A one-dimensional mixture of one Bose gas and three Fermi gases with contact repulsion

Spinless particles fill an infinite line, with ħ = 1, total density 1 and pair potentials λc δ(x − x′). We bound the ground-state energy per particle, E, at λ = 0.02, 0.2, 0.5 and 2.

Species | Density | Mass | c with A | c with B | c with C | c with D
A (boson) | 0.1 | 1 | 8 | 4 | 2 | 6
B (fermion) | 0.1 | 1 | 4 | – | 4 | 6
C (fermion) | 0.4 | 1 | 2 | 4 | – | 2
D (fermion) | 0.4 | 1 | 6 | 6 | 2 | –

Bounds on E and e(γ) are rounded outwards (lower ones down, upper ones up). Gaps come from the printed numbers.

A Lieb–Liniger gas of density n, inverse mass μ and coupling g has the energy density μn³e(γ)/2, with γ = g/(μn). Here e rises from γ at weak coupling to π²/3, and is enclosed from its integral equation, at the unrounded γ. The lowest state of any symmetry is bosonic, so this is a lower bound for any set of species that share μ and g. Split H into such pieces, where the μ's of those that hold a species add to at most its 1/mass, and the g's of those that hold a pair to at most its λc. The pieces' energies add to a lower bound. Like fermions never meet, so their coupling counts as ∞.

λ | Piece | n | μ | g | γ | e(γ) ≥ | Energy
0.02 | ABCD | 1 | 0.017 | 0.04 | 2.35 | 1.166 | 0.00991
0.02 | ABD | 0.6 | 0.013 | 0.04 | 5.13 | 1.789 | 0.00251
0.02 | AD | 0.5 | 0.0076 | 0.04 | 10.5 | 2.346 | 0.00111
0.02 | BC | 0.5 | 0.0071 | 0.04 | 11.3 | 2.393 | 0.00106
0.02 | BD | 0.5 | 0.0071 | 0.04 | 11.3 | 2.393 | 0.00106
0.02 | A | 0.1 | 0.9624 | 0.04 | 0.416 | 0.3130 | 0.00015
0.02 | B | 0.1 | 0.9558 | ∞ | ∞ | 3.289 | 0.00157
0.02 | C | 0.4 | 0.9759 | ∞ | ∞ | 3.289 | 0.10271
0.02 | D | 0.4 | 0.9553 | ∞ | ∞ | 3.289 | 0.10054
So E ≥ 0.2206.
0.2 | ABCD | 1 | 0.17 | 0.4 | 2.35 | 1.166 | 0.0991
0.2 | ABD | 0.6 | 0.13 | 0.4 | 5.13 | 1.789 | 0.0251
0.2 | AD | 0.5 | 0.071 | 0.4 | 11.3 | 2.393 | 0.0106
0.2 | BC | 0.5 | 0.071 | 0.4 | 11.3 | 2.393 | 0.0106
0.2 | BD | 0.5 | 0.071 | 0.4 | 11.3 | 2.393 | 0.0106
0.2 | A | 0.1 | 0.629 | 0.4 | 6.36 | 1.965 | 0.0006
0.2 | B | 0.1 | 0.558 | ∞ | ∞ | 3.289 | 0.0009
0.2 | C | 0.4 | 0.759 | ∞ | ∞ | 3.289 | 0.0799
0.2 | D | 0.4 | 0.558 | ∞ | ∞ | 3.289 | 0.0587
So E ≥ 0.296.
0.5 | ABCD | 1 | 0.4 | 1 | 2.50 | 1.211 | 0.2422
0.5 | ABD | 0.6 | 0.28 | 1 | 5.95 | 1.912 | 0.0578
0.5 | AD | 0.5 | 0.17 | 1 | 11.8 | 2.421 | 0.0257
0.5 | BC | 0.5 | 0.17 | 1 | 11.8 | 2.421 | 0.0257
0.5 | BD | 0.5 | 0.15 | 1 | 13.3 | 2.501 | 0.0234
0.5 | A | 0.1 | 0.15 | 1 | 66.7 | 3.101 | 0.0002
0.5 | C | 0.4 | 0.43 | ∞ | ∞ | 3.289 | 0.0453
So E ≥ 0.420.
2 | ABCD | 1 | 0.91 | 4 | 4.40 | 1.662 | 0.756
2 | ABD | 0.6 | 0.09 | 4 | 74.1 | 3.119 | 0.030
2 | C | 0.4 | 0.09 | ∞ | ∞ | 3.289 | 0.009
So E ≥ 0.79. Unused coupling: AA 8, AD 4, BC 4, BD 4.

From above, a group of species shares one Lieb–Liniger wavefunction, with μ averaged over its particles and g over its pairs. Groups that overlap are independent, and add the mean field λc n n′ for each two of their species. Separate domains divide the line; n is then the density inside one, and its energy is weighted by its share.

λ | Group | Domain (share) | n | μ | g | γ | e(γ) ≤ | Energy
0.02 | A | 1 (1) | 0.1 | 1 | 0.16 | 1.60 | 0.9024 | 0.00045
0.02 | B | 1 (1) | 0.1 | 1 | ∞ | ∞ | 3.290 | 0.00165
0.02 | C | 1 (1) | 0.4 | 1 | ∞ | ∞ | 3.290 | 0.10528
0.02 | D | 1 (1) | 0.4 | 1 | ∞ | ∞ | 3.290 | 0.10528
Mean field adds 0.02160, so E ≤ 0.2343.
0.2 | A | 1 (1) | 0.1 | 1 | 1.6 | 16.0 | 2.609 | 0.0013
0.2 | B | 1 (1) | 0.1 | 1 | ∞ | ∞ | 3.290 | 0.0016
0.2 | C | 1 (1) | 0.4 | 1 | ∞ | ∞ | 3.290 | 0.1053
0.2 | D | 1 (1) | 0.4 | 1 | ∞ | ∞ | 3.290 | 0.1053
Mean field adds 0.2160, so E ≤ 0.430.
0.5 | A | 1 (0.2) | 0.5 | 1 | 4 | 8.00 | 2.147 | 0.0268
0.5 | B | 1 (0.2) | 0.5 | 1 | ∞ | ∞ | 3.290 | 0.0411
0.5 | C | 2 (0.8) | 0.5 | 1 | ∞ | ∞ | 3.290 | 0.1645
0.5 | D | 2 (0.8) | 0.5 | 1 | ∞ | ∞ | 3.290 | 0.1645
Mean field adds 0.3000, so E ≤ 0.697.
2 | A | 1 (0.11) | 10/11 | 1 | 16 | 17.6 | 2.661 | 0.110
2 | B | 2 (0.12) | 5/6 | 1 | ∞ | ∞ | 3.290 | 0.114
2 | C | 3 (0.77) | 40/77 | 1 | ∞ | ∞ | 3.290 | 0.178
2 | D | 3 (0.77) | 40/77 | 1 | ∞ | ∞ | 3.290 | 0.178
Mean field adds 0.831, so E ≤ 1.42.

Method | λ = 0.02 | λ = 0.2 | λ = 0.5 | λ = 2
E ≥, pieces of one species (0.03 s per λ) | 0.2126 | 0.213 | 0.213 | 0.21
E ≥, pieces of up to two species (0.09 s) | 0.2174 | 0.264 | 0.338 | 0.49
E ≥, pieces of up to three species (0.1 s) | 0.2196 | 0.286 | 0.394 | 0.67
E ≥, pieces of up to four species (0.2 s) | 0.2206 | 0.296 | 0.420 | 0.79
E ≤, all independent | 0.2343 | 0.430 | 0.754 | 2.38
E ≤, one group | 1.6450 | 1.645 | 1.645 | 1.65
E ≤, all apart | 1.2862 | 1.437 | 1.521 | 1.61
E ≤, best grouping | 0.2343 | 0.430 | 0.697 | 1.42
best gap/upper bound | 5.8% | 31% | 40% | 44%